An electron in a layer with a Coulomb-like wall potential and an electric field: local-energy bounds

In effective atomic units, H = −½ d²/dz² + 1/z + 2z acts in the 1D continuum region 0 < z < 2, with ψ = 0 on both walls. The electric force is 2, towards the left wall. Bound E, the lowest level, from both sides.

Bounds, including intermediate ones, are rounded outwards (lower ones down, upper ones up). Gaps and shortfalls come from the printed numbers.

Since 1/z + 2z ≥ 2.82, and the lowest level without it is at least 1.233, E ≥ 4.053.

Put z = 2x and write ψ = f(x). On 0 < x < 1,
  Hf = [−x f″ + (4 + 32x²)f]/(8x).
The boundary conditions are f(0) = 0 and f(1) = 0. If f > 0 inside, E lies between the extremes of the local energy e = Hf/f (Barta). For e to stay finite, f needs f″(0) = 4f′(0) and f″(1) = 0.

For f = a₀ + a₁x + a₂x² + a₃x³ + a₄x⁴ that means a₀ = 0, 2a₁ − a₂ = 0, a₀ + a₁ + a₂ + a₃ + a₄ = 0 and a₂ + 3a₃ + 6a₄ = 0, so f = 3x + 6x² − 16x³ + 7x⁴ = x(1 − x)(3 + 9x − 7x²). Then e = (30 + 17x + 72x² − 56x³)/(6 + 18x − 14x²), which is least near x = 0.26 and greatest at x = 1, so 3.93 ≤ E ≤ 6.3.

Degree 7 allows:
  f = x(1 − x)(1 + 3x − x² − 10x³ + 12x⁴ − 4x⁵) = x + 2x² − 4x³ − 9x⁴ + 22x⁵ − 16x⁶ + 4x⁷,
  f′ = 1 + 4x − 12x² − 36x³ + 110x⁴ − 96x⁵ + 28x⁶,
  f″ = 4 − 24x − 108x² + 440x³ − 480x⁴ + 168x⁵,
  8x·Hf = 32x² + 124x³ − 412x⁴ + 440x⁵ − 520x⁶ + 720x⁷ − 512x⁸ + 128x⁹,
  e = (8 + 39x − 64x² + 46x³ − 84x⁴ + 96x⁵ − 32x⁶)/(2 + 6x − 2x² − 20x³ + 24x⁴ − 8x⁵).
Expand both polynomials in x^j(1 − x)^(6 − j):
j | numerator | denominator | ratio
0 | 8 | 2 | 4.00
1 | 87 | 18 | 4.83
2 | 251 | 58 | 4.33
3 | 340 | 72 | 4.72
4 | 180 | 42 | 4.29
5 | 53 | 14 | 3.79
6 | 9 | 2 | 4.50
The denominators are positive, so f has no other zero and e is a weighted mean of the ratios. Rows 5 and 1, rounded outwards, prove 3.78 ≤ E ≤ 4.84. Subdivision sharpens that to 4.00 ≤ E ≤ 4.53, with e least at x = 0.

The next level is Δ ≈ 4.04 higher. Polynomials fitted to flatten e about a numerical solution's energy, checked exactly, give:
degree | lower | upper | gap/Δ | seconds
6 | 4.16 | 4.71 | 0.14 | 0.009
8 | 4.408 | 4.456 | 0.012 | 0.01
10 | 4.43154 | 4.43234 | 2.0e-4 | 0.01
12 | 4.431908 | 4.431960 | 1.3e-5 | 0.02
15 | 4.43193384 | 4.43193399 | 3.7e-8 | 0.02

At E ≈ 4.432 the eigenfunction's series begins x + 2x² − 4.58x³ − 4.77x⁴ + 10.4x⁵, and f begins x + 2x² − 4x³ − 9x⁴ + 22x⁵. The printed f of degree 7 has ⟨z⟩ ≈ 0.9601, against 0.9743 for the eigenfunction (both uncertified). Its bounds are 0.13 Δ apart, while its mean energy is only 4.7e-4 Δ above E (from unrounded values). The comparison bound falls short of the best upper bound by 0.094 Δ (potential's minimum).

Local-energy bounds on the same level as the outer wall moves:
outer wall's z | lower | upper
1.4 | 5.6319 | 5.6320
1.8 | 4.6620 | 4.6621
2 | 4.4319 | 4.4320
2.6 | 4.1603 | 4.1604